A moment hierarchy for spins 3/2 on a rectified pentagonal prism

All 15 sites have spin s = 3/2. H = Σ J Sᵢ·Sⱼ over 30 bonds:
J = 1 on the path 1–2–…–15, 1–3, 1–7, 1–15, 2–5, 2–6, 3–12, 4–10, 4–12, 5–10, 6–8, 7–15, 8–14, 9–11, 9–14, 11–13, 13–15
It has 1.1×10⁹ states and 20 site symmetries. Enclose its ground-state energy E₀.

Bounds are rounded outwards (lower ones down, upper ones up). Gaps and percentages come from the printed bounds.

Luttinger–Tisza. The matrix J has det(x − J) = (x + 2)⁵(x − 2)(x − 4)(x² + x − 1)²(x² − 3x + 1)². Its lowest eigenvalue is −2 (5-fold), so J + μ ⪰ 0 for μ = 2. Then H + ½Σ μSᵢ² is a sum of squares, and E₀ ≥ −½Σ μ s(s+1) = −½(15×2×3.75) ≥ −56.250. With s² instead, unentangled states have ⟨H⟩ ≥ −33.750.

Or split H into solvable pieces and their symmetry images, and add up the minima. S(A) sums the spins on the sites A:
  0.5 S(1,2,3)² ≥ 0.5×(1/2)×(3/2) = 0.375 [10 images]
Subtract the squares' s(s+1) terms, 15×3.75 = 56.25. So E₀ ≥ 10×0.375 − 56.25 = −52.5. Luttinger–Tisza's optimum would make 0.5 S(1,2,3)² ≈ 0.00, below its minimum.

From above, couple spins of sizes a and b to c (a ⊗ b → c), step by step. In a coupled state Sᵢ acts as gᵢS(A) (projection theorem), with g = 1 at first. Joining A to B adds the energy K times the product S(A)·S(B), where K = Σ J gᵢgⱼ over the bonds between them:
  Align S(1,6) to 3: g = 1/2.
  Align S(2,7) to 3: g = 1/2.
  Align S(3,5,8,15) to 6: g = 1/4.
  Align S(4,9,13) to 9/2: g = 1/3.
  Align S(10,12,14) to 9/2: g = 1/3.
  S(4,9,13) with S(10,12,14), 9/2 ⊗ 9/2 → 4: product (20 − 24.75 − 24.75)/2 = −14.75, K = 6×1×(1/3)×(1/3) = 2/3, energy −59/6; g scales by 1/2 and 1/2.
  S(4,9,10,12,13,14) with S₁₁, 4 ⊗ 3/2 → 5/2: product (8.75 − 20 − 3.75)/2 = −7.5, K = 4×1×(1/6) = 2/3, energy −5; g scales by (20 − 7.5)/8.75 = 10/7 and −3/7.
  S(3,5,8,15) with S(4,9…14), 6 ⊗ 5/2 → 7/2: product (15.75 − 42 − 8.75)/2 = −17.5, K = 8×1×(5/21)×(1/4) = 10/21, energy −25/3; g scales by (42 − 17.5)/15.75 = 14/9 and −5/9.
  S(1,6) with S(2,7), 3 ⊗ 3 → 3: product (12 − 12 − 12)/2 = −6, K = 4×1×(1/2)×(1/2) = 1, energy −6; g scales by 1/2 and 1/2.
  S(1,2,6,7) with S(3,4,5,8…15), 3 ⊗ 7/2 → 1/2: product (0.75 − 12 − 15.75)/2 = −13.5, K = 8×1×(1/4)×(7/18) = 7/9, energy −10.5.
So E₀ ≤ −59/6 − 5 − 25/3 − 6 − 10.5 = −119/3, with S = 1/2.

Matrix-product states of spin 1/2 keeping 10, 30, 100 and 300 multiplets (26 s) certify E₀ ≤ −42.289, −42.984, −43.335 and −43.391. From below, minimize ⟨H⟩ over moments that obey ⟨O†O⟩ ≥ 0 for O in a growing span of operators, and two commutator conditions that any ground state meets. Quadratics are Sᵢ·Sⱼ, Sᵢ×Sⱼ and the symmetric traceless tensors SᵢᵃSⱼᵇ (also with i = j). Gaps are relative to the best trial energy, −43.391:
  the identity and the 15 spins, which is Luttinger–Tisza with the best μ (10 moments, <0.1 s): E₀ ≥ −56.250, gap 30%
  + quadratics on the 30 bonds (114 moments, 0.1 s): E₀ ≥ −47.164, gap 8.7%
  + quadratics on 80 pairs within distance 2 (326 moments, 0.4 s): E₀ ≥ −46.749, gap 7.7%
  + quadratics on all 105 pairs (339 moments, 0.6 s): E₀ ≥ −46.351, gap 6.8%
  + ⟨[H, Sᵢ·Sⱼ×Sₖ]⟩ = 0 (339 moments, 0.4 s): E₀ ≥ −46.293, gap 6.7%
  + ⟨[O†, [H, O]]⟩ ≥ 0 (339 moments, 2 s): E₀ ≥ −45.690, gap 5.3%
  + Sᵢ(Sⱼ·Sₖ) and Sᵢ·Sⱼ×Sₖ on connected sites (2104 moments, 8 s): E₀ ≥ −44.752, gap 3.1%
So −2.9835 ≤ E₀/15 ≤ −2.8927. Entanglement gains at least −33.75 + 43.391 = 9.641, and the enclosure's width, 1.361, is 14% of that.

The quadratics gain 9.899 in reaching −46.351. That bound falls to −47.580 (12% of the gain lost) without Sᵢ·Sⱼ, falls to −54.121 (78% of the gain lost) without Sᵢ×Sⱼ and falls to −46.450 (1% of the gain lost) without the tensors.

Uncertified mean ⟨Sᵢ·Sⱼ⟩ in the last relaxation (trial state in brackets), for 90 of the 105 pairs:
  distance 1: −1.52 (−1.47) on 20 pairs like 1–2, −1.43 (−1.40) on 10 pairs like 1–3
  distance 2: 0.62 (0.69) on 20 pairs like 1–4, −0.62 (−0.83) on 10 pairs like 1–5, 1.75 (1.93) on 5 pairs like 1–6, 0.32 (0.21) on 10 pairs like 1–12, 0.55 (0.43) on 5 pairs like 2–4
  distance 3: 0.12 (0.12) on 10 pairs like 1–9
The pieces' gap of 21% arises as the trial state's unrounded correlations give 0.5 S(1,2,3)² ≈ 1.29 against 0.375.

With ⟨H⟩ at most the trial energy, quadratics and commutators certify that in any ground state ⟨Sᵢ·Sⱼ⟩, averaged over the 10 pairs like 1–3, is in [−2.13, −0.48], out of [−3.75, 2.25]. Likewise S(S+1) ≤ 13, so the total spin is at most 5/2.